Model of an ion on its carrier and first blue sideband: second level of a sector

A doublet (σz = ±1, σ₊ = σ₋† = |↑⟩⟨↓|) couples to an untruncated oscillator a. In units of a's quantum,
H = a†a + 1.5σz + 0.25(σ₊ + σ₋) + (a†σ₊ + aσ₋).
Enclose the second-lowest eigenvalue E among the states that H connects to |0,↑⟩ (no quanta).

Bounds are rounded outwards (lower ones down, upper ones up). Gaps and percentage errors come from the printed numbers.

aσ₋ annihilates |0,↑⟩, and σ₋ and a†σ₊ alternately generate |0,↑⟩, |0,↓⟩, |1,↑⟩, |1,↓⟩, |2,↑⟩, …. In this chain d(n) = ⟨n|H|n⟩ and β(n) = ⟨n−1|H|n⟩², counting sites from 0.
|j,↑⟩: d(2j) = j + 1.5, β(2j) = j.
|j,↓⟩: d(2j+1) = j − 1.5, β(2j+1) = 0.0625.
Thus d = 1.5, −1.5, 2.5, −0.5, 3.5, 0.5, 4.5, 1.5, … and β = 0, 0.0625, 1, 0.0625, 2, 0.0625, 3, 0.0625, ….

For any weight q > 0, a link can lower the energy by at most qψ(n)² + (β/q)ψ(n−1)², by a completed square. So H ≥ diag R, with R(n) = d(n) − q(n) − β(n+1)/q(n+1) and q(0) = 0. For the tail, q(2j) = 0.8j and q(2j+1) = 0.2 give
R(2j) = j + 1.5 − 0.8j − 0.3125 = 0.2j + 1.1875,
R(2j+1) = j − 1.5 − 0.2 − 1.25 = j − 2.95.
Beyond site 6, R(n) ≥ R(7) = 0.05 ≥ x = −0.967, so there the pivots of H − x, eliminated inwards by p(n) = d(n) − x − β(n+1)/p(n+1), are at least q(n). From q(7) = 0.2, rounding down:
p(6): 5.467 − 0.0625/0.2 → 5.154
p(5): 1.467 − 3/5.154 → 0.884
p(4): 4.467 − 0.0625/0.884 → 4.396
p(3): 0.467 − 2/4.396 → 0.012
p(2): 3.467 − 0.0625/0.012 → −1.742
p(1): −0.533 + 1/1.742 → 0.041
p(0): 2.467 − 0.0625/0.041 → 0.942
With one negative pivot, Sylvester's law of inertia allows at most one level below x, so E ≥ −0.967.

Cutting the chain after site 6 can only raise each level (Ritz). At x = −0.965, rounding up:
p(6): 5.465 → 5.465
p(5): 1.465 − 3/5.465 → 0.917
p(4): 4.465 − 0.0625/0.917 → 4.397
p(3): 0.465 − 2/4.397 → 0.011
p(2): 3.465 − 0.0625/0.011 → −2.216
p(1): −0.535 + 1/2.216 → −0.083
p(0): 2.465 + 0.0625/0.083 → 3.219
Two are negative, so E < −0.965.

Likewise, with more digits and enough sites to converge, for levels 1 to 3:
level | uncoupled | lower | upper
1 | −1.5 | −1.7581 | −1.7580
2 | −0.5 | −0.9667 | −0.9666
3 | 0.5 | −0.1599 | −0.1598
Levels 1 and 2 stay at least 0.791 apart.

Levels 1 to 3 have the mean spacing D ≈ 0.799. Each row is a separate certificate, whose pivots keep more digits than the worked ones.
last site kept | lower (pivots) | upper (chain cut there) | gap/D | time
1 | −1.95 (tail) | 1.53 | 4.4 | 2 ms
2 | −1.95 (tail) | 1.52 | 4.3 | 2 ms
4 | −0.991 | −0.960 | 0.039 | 3 ms
5 | −0.986 | −0.964 | 0.028 | 3 ms
7 | −0.966628 | −0.966609 | 2.4e-5 | 3 ms
9 | −0.966615027 | −0.966615014 | 1.6e-8 | 3 ms
(tail): set by the least R further out.

The uncertified eigenvector's largest weights are 89.2% on |1,↓⟩ and 9.2% on |2,↑⟩, with ⟨a†a⟩ ≈ 1.09 and ⟨σz⟩ ≈ −0.810. Second-order perturbation theory about site 3 gives −0.5 − 0.0625/3 − 2/4 ≈ −1.021, which is too low by 6.8% of D.